# Onsager's bound, improved by the squares of the random-phase approximation: one Si–C π bond and one Si–H σ bond of the molecule CC=[SiH2]

The molecule C₂H₆Si (SMILES CC=[SiH2], with its heavy atoms numbered from the left). Bond lengths in Å: C2–Si 1.75; Si–H8 1.46. We keep 4 electrons in 4 localized RHF/6-31G* orbitals, and freeze the other 28. Filled in the mean field: 1 = σ(Si–H8), 2 = π(C2–Si). Empty: 3 = π*(C2–Si), 4 = σ*(Si–H8).

H = Σ h_pq E_pq + ½ Σ (pq|rs) (E_pq E_rs − δ_qr E_ps), where E_pq = a†_p↑ a_q↑ + a†_p↓ a_q↓. It is defined by these rounded integrals, in millihartree, with h_pq = h_qp and (pq|rs) = (qp|rs) = (rs|pq). Any others are zero.
h11 = −1650, h22 = −1157, h33 = −983, h44 = −967, h14 = 17, h23 = 46
(11|11) = 588, (11|22) = 247, (11|33) = 271, (11|44) = 507, (22|22) = 370, (22|33) = 364, (22|44) = 266, (33|33) = 380, (33|44) = 284, (44|44) = 483
(12|12) = 8, (13|13) = 16, (14|14) = 118, (23|23) = 110, (24|24) = 9, (34|34) = 16
(11|14) = −78, (11|23) = −57, (22|14) = 34, (22|23) = 58, (33|14) = 36, (33|23) = 55, (44|14) = −70, (44|23) = −47
(12|13) = −11, (12|24) = 7, (12|34) = −10, (13|24) = −9, (13|34) = 14, (14|23) = −8, (24|34) = −11

Proved bounds are rounded outwards, the gaps between them come from the printed numbers, and a number after “at most” is rounded up. Means, estimates and other approximate numbers below are rounded one at a time, so a list of them can miss its exact total in the last digit, and one that shows as zero may just be small. The bounds and gains that are used to compare choices come from unrounded coefficients, so a proof with rounded ones can differ from them. Choices that are combined are tuned again together, so their gains do not simply add.

The aim is to bound the lowest energy E of 4 electrons from below, by writing H as nonnegative operators plus a one-electron operator. Write E12 for E_pq with p = 1 and q = 2, n1 = E11, T12 = E12 + E21 and |A|² = A†A.

## The repulsion as a sum of squares

Measure the densities from their mean-field values: δn1 = n1 − 2, δn2 = n2 − 2, δn3 = n3 and δn4 = n4. Let X_pq be δn_p for p = q and T_pq for p < q, and W = ½ Σ (pq|rs) X_pq X_rs, summed over p ≤ q and r ≤ s. Then H − W = Σ h_pq E_pq + J − S. Here J is the mean field's Hartree potential less its Hartree energy, and S = ½ Σ (pr|rq) E_pq is the self-interaction:
J = −2904 + 1670 n1 + 1234 n2 + 1270 n3 + 1546 n4 − 88 T14 + 2 T23
S = 365 n1 + 248.5 n2 + 261 n3 + 313 n4 − 63.5 T14 + 45.5 T23

Completing the square in each X in turn (a Cholesky factorization) writes W as a sum of squares of Hermitian operators, whose weights are all positive: δn1 294, δn2 133, δn3 10, δn4 18, T12 4.0, T13 0.44, T14 40, T23 24, T24 1.2, T34 0.50. Dropping W, as Onsager did, leaves
H ≥ −2904 − 345 n1 − 171.5 n2 + 26 n3 + 266 n4 − 7.5 T14 + 2.5 T23
A one-electron operator is least when the lowest eigenvectors of its matrix are filled with two electrons each. Its eigenvalues, rounded down, are −345.1, −171.6, 26 and 266, so E ≥ −2904 − 2·345.1 − 2·171.6 = −3937.4. Here and below, weights and slacks are shown rounded, but the weights' signs and the bounds on the eigenvalues were checked in exact arithmetic.

## A trial state

H is small enough to diagonalize numerically, so we use the ground state and its energy to choose a short trial state, allowing up to seven configurations and 26 determinants in all. For an upper bound, mix these configurations, where |2200⟩ means a†_1↑ a†_1↓ a†_2↑ a†_2↓ acting on the vacuum, and so on:
φ1 = |2200⟩
φ2 = |2020⟩
φ3 = |0202⟩
φ4 = |0022⟩
φ5 = |↑↑↓↓⟩ + |↑↓↑↓⟩ − 2|↑↓↓↑⟩ − 2|↓↑↑↓⟩ + |↓↑↓↑⟩ + |↓↓↑↑⟩
The determinant |2200⟩ has the energy −2·1650 − 2·1157 + 588 + 370 + 4·247 − 2·8 = −3684. By the Slater–Condon rules, the lower triangle of ⟨φi|H + 3684|φj⟩ is
φ1: 0
φ2: 110, 438
φ3: 118, 0, 1335
φ4: 0, 118, 110, 1751
φ5: 54, −60, −60, 54, 7950
Take ψ = 100 φ1 − 24 φ2 − 9 φ3 + 2 φ4 − φ5. Then ⟨ψ|H + 3684|ψ⟩ = −395287 and ⟨ψ|ψ⟩ = 10673, so E ≤ −3684 − 395287/10673 ≤ −3721.0.

## Where the slack is

Dropping W treats every X as if it could stay at zero. But in |2200⟩ a transition density T_ia, from an orbital i to an emptier orbital a, has ⟨T_ia²⟩ = n_i − n_a, so the loss should be near ½ Σ (n_i − n_a)(ia|ia) = 16 + 118 + 110 + 9 = 253. The bounds are in fact about 216.4 apart, of which ⟨W⟩ in ψ is 183.9, and 32.5 is the one-electron operator's mean in ψ above its minimum.

## Squares that nearly vanish on the ground state

The de-excitation E_ia gives zero on the mean-field state, so a square built around it wastes little. With a little T_ia added, w E_ia + c T_ia = (w + c) E_ia + c E_ai has the form of an annihilation operator of the random-phase approximation. For any C = Σ c_pq X_pq and w > 0,
|w E_ia + C|²/w = w E_ai E_ia + ½ (T_ia C + C T_ia) + C²/w + ½ [E_ai − E_ia, C].
The two middle terms come out of W. The commutator is a one-electron operator, by [E_pq, E_rs] = δ_qr E_ps − δ_ps E_rq. The first term has to be paid for by the gap between the two orbitals' levels, which are the coefficients of n_i and n_a in the bound on H above. The operator E_ai E_ia is at most 2, and vanishes if a is empty or i is full, so for any split w = u + v with u, v ≥ 0,
2u (2 − n_i) + 2v n_a − w E_ai E_ia ≥ 0.
Subtracting this from H raises level i by 2u and lowers level a by 2v. For an estimate take C = c T_ia alone. It uses up the term ½ K T_ia² of W, where K = (ia|ia), when c + c²/w = K/2, and its commutator c (n_a − n_i) then gains c for each electron that i has more than a. The levels meet when 2w + 2c reaches their gap Δ, which gives c = KΔ/(2K + 2Δ).

| excitation i → a | K | Δ | c | w | estimated gain |
| --- | --- | --- | --- | --- | --- |
| 1 → 3 | 16 | 371 | 7.7 | 178 | 15 |
| 1 → 4 | 118 | 611 | 49.4 | 256 | 99 |
| 2 → 3 | 110 | 197.5 | 35.3 | 63 | 71 |
| 2 → 4 | 9 | 437.5 | 4.4 | 214 | 9 |

Excitations that share an orbital have to share its distance from the Fermi level, so begin with the best set that share none, leaving out any that gains under a tenth as much as the largest. That is 1 → 4 and 2 → 3, for an estimated gain of 170. Once T_ia² is used up, W can stay positive only if its other terms with T_ia go too. So each further X_pq enters C with about (ia|pq)/(1 + 2c/w), less whatever any other squares already take of that coupling. Since all the levels have to fit around one Fermi level, we take w and its split into u and v from a numerical optimization of every coefficient, and then tune them to suit this rule for C.

For 1 → 4 take u = 110 and v = 130:
440 − 220 n1 + 260 n4 − 240 E41E14 ≥ 0
|240 E14 + C14|²/240 ≥ 0, with C14 = 48.9 T14 − 56 δn1 + 25 δn2 + 26 δn3 − 50 δn4 − 4.1 T23
½ [E41 − E14, C14] = −48.9 n1 + 48.9 n4 − 3 T14

For 2 → 3 take u = 33 and v = 28:
132 − 66 n2 + 56 n3 − 61 E32E23 ≥ 0
|61 E23 + C23|²/61 ≥ 0, with C23 = 34.9 T23 − 27 δn1 + 27 δn2 + 26 δn3 − 23 δn4 − T14
½ [E32 − E23, C23] = −34.9 n2 + 34.9 n3 + 0.5 T23

Subtract all these nonnegative operators from H. An exact Cholesky factorization confirms that what remains of W is still a sum of squares. Its terms in the T_ia² are roughly
8.0 T13² + 0.12 T14² + 0.063 T23² + 4.5 T24²
Dropping it leaves
H ≥ −3476 − 76.1 n1 − 70.6 n2 − 64.9 n3 − 42.9 n4 − 4.5 T14 + 2 T23
Its eigenvalues, rounded down, are −76.7, −71.3, −64.3 and −42.4, so E ≥ −3476 − 2·76.7 − 2·71.3 = −3772.

The lower bound is at most 51.0 below the upper bound. Evaluating each nonnegative part in ψ shows where that slack lies.

| part | slack |
| --- | --- |
| the bound on E41E14 | 4.4 |
| the square for 1 → 4 | 4.5 |
| the bound on E32E23 | 6.8 |
| the square for 2 → 3 | 4.4 |
| what remains of W | 27.2 |
| the one-electron part | 3.8 |
| rounding of the total and of the rows above | −0.1 |

## What to add next

- A square for another excitation takes its exchange integral out of W, but competes for the same gaps.
- The bound on E_ai E_ia is loose when both electrons have moved from i to a. Squares of pair operators can put that slack to use. A plain square leaves a loss of K − 2c = K²/(K + Δ), which is roughly twice the pair's true correlation energy, so they should win back about half of that.
- Any sum q of the δn is an integer, so q(q + 1) ≥ 0 and q(q − 1) ≥ 0. Subtracting a multiple of the first spends some of W to lower those orbitals' levels, and of the second to raise them, which can leave more room for u and v.
- A leftover term in T_ia lets the one-electron part mix i and a without paying any repulsion. Centring the squares on another density adds that density's potential, which can cancel the term.

With every coefficient optimized numerically, the inequalities used so far would give about −3770.1. The table has a selection of candidates. The last column is how much each candidate would add to that, optimized in the same way (computed, not proved).

| candidate | evidence | gain |
| --- | --- | --- |
| a square for 1 → 3 | what remains of W's T13² term is 15 in ψ, and level 3 is now 11 above level 1 | 8.3 |
| a square for 2 → 4 | what remains of W's T24² term is 8 in ψ, and level 4 is now 28 above level 2 | 5.3 |
| pair squares for 1 → 4 | ½ K²/(K + Δ) ≈ 9.6 | 8.2 |
| pair squares for 2 → 3 | ½ K²/(K + Δ) ≈ 19.7 | 11.1 |
| a downward shift of levels 2 and 3 | now at −71 and −65 | 0.0 |
| an upward shift of levels 2 and 3 | now at −71 and −65 | 0.0 |
| new centres | T23 has the coefficient 2, and level 3 is now 6 above level 2 | 2.7 |

Go through the best candidates in order of gain, keeping each that still adds enough to those already kept, up to three now and two more in a second and last round. What counts as enough is set afresh in each round, from its best gain and the distance to the upper bound. Take pair squares for 2 → 3, a square for 1 → 3 and pair squares for 1 → 4, for a bound of about −3742.4.

After that the others would add: a square for 2 → 4, 8.2; a downward shift of levels 2 and 3, 0.0; an upward shift of levels 2 and 3, 0.0; new centres, 4.5.

Take a square for 2 → 4 as well, for a bound of about −3734.2. We also tried new centres on top of that, but the gain was only 1.2.

## The improved proof

Start again from Onsager's form of H, with new weights and with operators D in place of the C. The weights are found as before, and the D follow the same rule as the C. With that rule and the rounding, the proof can fall short of the optimized bound.

With the pair operator P_p = a_p↓ a_p↑, the bound on E_ai E_ia still holds after subtracting 2u |P_i†|² + 2v |P_a|². Put in their place 2u |P_i† + t P_a†|² + 2v |P_a + t P_i|², which nearly vanish if −t is near the amplitude for moving the pair from i to a. Since 2 (P_a†P_i + P_i†P_a) = T_ia² − 2 E_ai E_ia + n_a − n_i, 2|P_i|² ≤ n_i and 2|P_a†|² ≤ 2 − n_a, that gives
2u (2 − n_i) + 2v n_a + ½ s (T_ia² + n_a − n_i) + u t² (2 − n_a) + v t² n_i − w E_ai E_ia ≥ 0,
where s = 2 (u + v) t and w = u + v + s. We round u t² and v t² up.

For 1 → 4 take u = 75, v = 110 and s = 46, so that t ≈ 0.12:
302.4 − 171.2 n1 + 241.8 n4 + 23 T14² − 231 E41E14 ≥ 0
|231 E14 + D14|²/231 ≥ 0, with D14 = 31.6 T14 − 62 δn1 + 28 δn2 + 29 δn3 − 56 δn4 − 4.3 T23
½ [E41 − E14, D14] = −31.6 n1 + 31.6 n4 − 3 T14

For 2 → 3 take u = 28, v = 21 and s = 28, so that t ≈ 0.29:
116.6 − 68.2 n2 + 53.7 n3 + 14 T23² − 77 E32E23 ≥ 0
|77 E23 + D23|²/77 ≥ 0, with D23 = 29.5 T23 − 34 δn1 + 33 δn2 + 32 δn3 − 28 δn4 − 1.4 T14
½ [E32 − E23, D23] = −29.5 n2 + 29.5 n3 + 0.5 T23

For 1 → 3 take u = 32 and v = 0:
128 − 64 n1 − 32 E31E13 ≥ 0
|32 E13 + D13|²/32 ≥ 0, with D13 = 6.3 T13 − 7 T12 − 3.8 T24 + 9 T34
½ [E31 − E13, D13] = −6.3 n1 + 6.3 n3 − 4.5 T14 − 3.5 T23

For 2 → 4 take u = 0 and v = 24:
48 n4 − 24 E42E24 ≥ 0
|24 E24 + D24|²/24 ≥ 0, with D24 = 3.5 T24 + 4 T12 − 2.8 T13 − 7 T34
½ [E42 − E24, D24] = −3.5 n2 + 3.5 n4 + 2 T14 + 3.5 T23

Subtract all these nonnegative operators from H. An exact Cholesky factorization confirms that what remains of W is still a sum of squares. Its terms in the T_ia² are roughly
0.13 T13² + 0.052 T14² + 0.12 T23² + 0.038 T24²
Dropping it leaves
H ≥ −3451 − 71.9 n1 − 70.3 n2 − 63.5 n3 − 58.9 n4 − 2 T14 + 2 T23
Its eigenvalues, rounded down, are −72.3, −70.9, −63 and −58.6, so E ≥ −3451 − 2·72.3 − 2·70.9 = −3737.4.

The lower bound is at most 16.4 below the upper bound. Evaluating each nonnegative part in ψ shows where that slack lies.

| part | slack |
| --- | --- |
| the bound on E41E14 | 1.1 |
| the square for 1 → 4 | 0.7 |
| the bound on E32E23 | 0.5 |
| the square for 2 → 3 | 0.4 |
| the bound on E31E13 | 1.0 |
| the square for 1 → 3 | 3.0 |
| the bound on E42E24 | 0.8 |
| the square for 2 → 4 | 1.5 |
| what remains of W | 4.4 |
| the one-electron part | 3.0 |

## Result

So −3737.4 ≤ E ≤ −3721.0 is proved for this Hamiltonian. The window is 16.4 millihartree wide, against the 37 by which the upper bound lies below the mean-field determinant. Diagonalizing in floating point gives E ≈ −3721.2, which isn't part of the proof.

# The same method for 4 electrons in 4 orbitals of the molecule N=C1CO1 with its C2–C3 bond stretched to 2.20 Å

The molecule C₂H₃NO (SMILES N=C1CO1, with its heavy atoms numbered from the left), with its C2–C3 bond stretched from 1.44 to 2.20 Å. Its heavy atoms lie in the xy plane. Bond lengths in Å: N–C2 1.21. We keep 4 electrons in 4 localized RHF/6-31G orbitals, and freeze the other 26. Filled in the mean field: 1 = πz(N–C2), 2 = sp(C3). Empty: 3 = π*(N–C2), 4 = πz*(N–C2). The exchange integrals (pq|pq) listed below are rounded up, to keep the repulsion positive.

H = Σ h_pq E_pq + ½ Σ (pq|rs) (E_pq E_rs − δ_qr E_ps), where E_pq = a†_p↑ a_q↑ + a†_p↓ a_q↓. It is defined by these rounded integrals, in units of 10 millihartree, with h_pq = h_qp and (pq|rs) = (qp|rs) = (rs|pq). Any others are zero.
h11 = −150, h22 = −125, h33 = −111, h44 = −108, h14 = −2, h23 = −3
(11|11) = 55, (11|22) = 19, (11|33) = 42, (11|44) = 48, (22|22) = 55, (22|33) = 27, (22|44) = 23, (33|33) = 50, (33|44) = 47, (44|44) = 53
(13|13) = 2, (14|14) = 14, (23|23) = 6, (24|24) = 1, (34|34) = 2
(11|14) = 7, (11|23) = 7, (22|14) = −3, (22|23) = −10, (33|14) = −3, (33|23) = 7, (44|14) = −3, (44|23) = 7
(14|23) = −1, (24|34) = 1

The aim is to bound the lowest energy E of 4 electrons from below, by writing H as nonnegative operators plus a one-electron operator.

## The repulsion as a sum of squares

Measure the densities from their mean-field values: δn1 = n1 − 2, δn2 = n2 − 2, δn3 = n3 and δn4 = n4. Then H − W = Σ h_pq E_pq + J − S.
J = −296 + 148 n1 + 148 n2 + 138 n3 + 142 n4 + 8 T14 − 6 T23
S = 35.5 n1 + 31 n2 + 30 n3 + 35 n4 + 2 T14 − T23

Completing the square in each X in turn (a Cholesky factorization) writes W as a sum of squares of Hermitian operators, whose weights are all positive: δn1 28, δn2 24, δn3 7.4, δn4 2.6, T13 1.0, T14 2.8, T23 0.0079, T24 0.50, T34 0.50. Dropping W, as Onsager did, leaves
H ≥ −296 − 37.5 n1 − 8 n2 − 3 n3 − n4 + 4 T14 − 8 T23
Its eigenvalues, rounded down, are −37.94, −13.89, −0.57 and 2.88, so E ≥ −296 − 2·37.94 − 2·13.89 = −399.66.

## A trial state

H is small enough to diagonalize numerically, so we use the ground state and its energy to choose a short trial state, allowing up to seven configurations and 26 determinants in all. For an upper bound, mix these configurations, where |2200⟩ means a†_1↑ a†_1↓ a†_2↑ a†_2↓ acting on the vacuum, and so on:
φ1 = |2200⟩
φ2 = |0202⟩
φ3 = |2020⟩
φ4 = |0220⟩
The determinant |2200⟩ has the energy −2·150 − 2·125 + 55 + 55 + 4·19 = −364. By the Slater–Condon rules, the lower triangle of ⟨φi|H + 364|φj⟩ is
φ1: 0
φ2: 14, 96
φ3: 6, 0, 111
φ4: 2, 2, 0, 93
Take ψ = 50 φ1 − 7 φ2 − 3 φ3 − φ4. Then ⟨ψ|H + 364|ψ⟩ = −5976 and ⟨ψ|ψ⟩ = 2559, so E ≤ −364 − 5976/2559 ≤ −366.33.

## Where the slack is

Dropping W treats every X as if it could stay at zero. But in |2200⟩ a transition density T_ia, from an orbital i to an emptier orbital a, has ⟨T_ia²⟩ = n_i − n_a, so the loss should be near ½ Σ (n_i − n_a)(ia|ia) = 2 + 14 + 6 + 1 = 23. The bounds are in fact about 33.33 apart, of which ⟨W⟩ in ψ is 19.20, and 14.12 is the one-electron operator's mean in ψ above its minimum. Rounding accounts for the remaining 0.01.

## Squares that nearly vanish on the ground state

| excitation i → a | K | Δ | c | w | estimated gain |
| --- | --- | --- | --- | --- | --- |
| 1 → 3 | 2 | 34.5 | 0.95 | 16.3 | 1.9 |
| 1 → 4 | 14 | 36.5 | 5.06 | 13.2 | 10.1 |
| 2 → 3 | 6 | 5 | 1.36 | 1.1 | 2.7 |
| 2 → 4 | 1 | 7 | 0.44 | 3.1 | 0.9 |

Excitations that share an orbital have to share its distance from the Fermi level, so begin with the best set that share none, leaving out any that gains under a tenth as much as the largest. That is 1 → 4 and 2 → 3, for an estimated gain of 12.8. Once T_ia² is used up, W can stay positive only if its other terms with T_ia go too. So each further X_pq enters C with about (ia|pq)/(1 + 2c/w), less whatever any other squares already take of that coupling.

For 1 → 4 take u = 10 and v = 1.2:
40 − 20 n1 + 2.4 n4 − 11.2 E41E14 ≥ 0
|11.2 E14 + C14|²/11.2 ≥ 0, with C14 = 4.87 T14 + 3.8 δn1 − 1.7 δn2 − 1.5 δn3 − 1.5 δn4 − 0.45 T23
½ [E41 − E14, C14] = −4.87 n1 + 4.87 n4 + 2.65 T14

For 2 → 3 take u = 0.3 and v = 0.8:
1.2 − 0.6 n2 + 1.6 n3 − 1.1 E32E23 ≥ 0
|1.1 E23 + C23|²/1.1 ≥ 0, with C23 = 1.33 T23 + 2.1 δn1 − 2.9 δn2 + 2 δn3 + 2 δn4 − 0.04 T14
½ [E32 − E23, C23] = −1.33 n2 + 1.33 n3 − 2.45 T23

Subtract all these nonnegative operators from H. An exact Cholesky factorization confirms that what remains of W is still a sum of squares. Its terms in the T_ia² are roughly
1.0 T13² + 0.011 T14² + 0.044 T23² + 0.50 T24²
Dropping it leaves
H ≥ −337.2 − 12.63 n1 − 6.07 n2 − 5.93 n3 − 8.27 n4 + 1.35 T14 − 5.55 T23
Its eigenvalues, rounded down, are −13.02, −11.56, −7.89 and −0.45, so E ≥ −337.2 − 2·13.02 − 2·11.56 = −386.36.

The lower bound is at most 20.03 below the upper bound.

| part | slack |
| --- | --- |
| the bound on E41E14 | 0.44 |
| the square for 1 → 4 | 1.44 |
| the bound on E32E23 | 0.01 |
| the square for 2 → 3 | 2.86 |
| what remains of W | 3.34 |
| the one-electron part | 11.93 |
| rounding of the total and of the rows above | 0.01 |

## What to add next

With every coefficient optimized numerically, the inequalities used so far would give about −385.60. The table has a selection of candidates. The last column is how much each candidate would add to that, optimized in the same way (computed, not proved).

| candidate | evidence | gain |
| --- | --- | --- |
| a square for 1 → 3 | what remains of W's T13² term is 1.9 in ψ, and level 3 is now 6.7 above level 1 | 0.38 |
| a square for 2 → 4 | what remains of W's T24² term is 1.0 in ψ, and level 4 is now 2.2 below level 2 | 0.87 |
| pair squares for 1 → 4 | ½ K²/(K + Δ) ≈ 1.94 | 1.96 |
| pair squares for 2 → 3 | ½ K²/(K + Δ) ≈ 1.64 | 2.21 |
| an upward shift of levels 1 and 4 | now at −12.6 and −8.3 | 0.00 |
| a downward shift of levels 2 and 3 | now at −6.1 and −5.9 | 0.00 |
| new centres | T23 has the coefficient −5.6, and level 3 is now 0.1 above level 2 | 12.13 |

Take new centres, for a bound of about −373.47.

After that the others would add: a square for 1 → 3, 1.00; a square for 2 → 4, 0.55; pair squares for 1 → 4, 1.28; pair squares for 2 → 3, 0.69; an upward shift of levels 1 and 4, 0.00; a downward shift of levels 2 and 3, 0.00.

Take pair squares for 1 → 4 and a square for 1 → 3 as well, for a bound of about −371.15.

## The improved proof

Start again from Onsager's form of H, with new weights and with operators D in place of the C.

For 1 → 4 take u = 8, v = 2.7 and s = 4.4, so that t ≈ 0.21:
32.68 − 18.08 n1 + 7.26 n4 + 2.2 T14² − 15.1 E41E14 ≥ 0
|15.1 E14 + D14|²/15.1 ≥ 0, with D14 = 3.82 T14 + 4.8 δn1 − 2.2 δn2 − 1.8 δn3 − 1.8 δn4 − 0.48 T23
½ [E41 − E14, D14] = −3.82 n1 + 3.82 n4 + 3.3 T14

For 2 → 3 take u = 1.6 and v = 3.1:
6.4 − 3.2 n2 + 6.2 n3 − 4.7 E32E23 ≥ 0
|4.7 E23 + D23|²/4.7 ≥ 0, with D23 = 2.07 T23 + 3.9 δn1 − 5.4 δn2 + 3.7 δn3 + 3.7 δn4 − 0.15 T14
½ [E32 − E23, D23] = −2.07 n2 + 2.07 n3 − 4.55 T23

For 1 → 3 take u = 1.8 and v = 0:
7.2 − 3.6 n1 − 1.8 E31E13 ≥ 0
|1.8 E13 + D13|²/1.8 ≥ 0, with D13 = 0.71 T13
½ [E31 − E13, D13] = −0.71 n1 + 0.71 n3

To recentre, replace each X by X − x in the D and in what remains of W, and each E_ia in its square by E_ia − x_ia/2. These squares stay nonnegative, and the commutators don't change. The x are tuned numerically along with the weights, and x_ia tends to have the opposite sign to the leftover coefficient of T_ia:
−0.08 for δn1, −0.12 for δn2, 0.14 for δn3, 0.08 for δn4, 0.02 for T14, 0.16 for T23
The old squares minus the new ones is linear in the X, and joins the one-electron part. It is Σ (pq|rs) x_pq (X_rs − ½ x_rs) + ½ Σ (w − 2s) x_ia (T_ia − ½ x_ia). That comes to
−1.20711 + 4.3 n1 − 4.16 n2 + 5.22 n3 + 5.28 n4 − 0.677 T14 + 3.496 T23

Subtract all these nonnegative operators from H. An exact Cholesky factorization confirms that what remains of W is still a sum of squares. Its terms in the T_ia² are roughly
0.0099 T13² + 0.0088 T14² + 0.0031 T23² + 0.50 T24²
Dropping it leaves
H ≥ −343.48711 − 6.99 n1 − 6.89 n2 − 6.76 n3 − 6.8 n4 + 0.023 T14 + 0.046 T23
Its eigenvalues, rounded down, are −7, −6.91, −6.8 and −6.75, so E ≥ −343.48711 − 2·7 − 2·6.91 = −371.30711.

The lower bound is at most 4.98 below the upper bound.

| part | slack |
| --- | --- |
| the bound on E41E14 | 0.12 |
| the square for 1 → 4 | 0.43 |
| the bound on E32E23 | 0.04 |
| the square for 2 → 3 | 2.13 |
| the bound on E31E13 | 0.14 |
| the square for 1 → 3 | 0.47 |
| what remains of W | 1.57 |
| the one-electron part | 0.07 |
| rounding of the total and of the rows above | 0.01 |

## Result

So, rounding outwards, −371.31 ≤ E ≤ −366.33 is proved for this Hamiltonian. The window is 4.98 wide (about 50 millihartree), against the 2.33 by which the upper bound lies below the mean-field determinant. Diagonalizing in floating point gives E ≈ −366.40, which isn't part of the proof.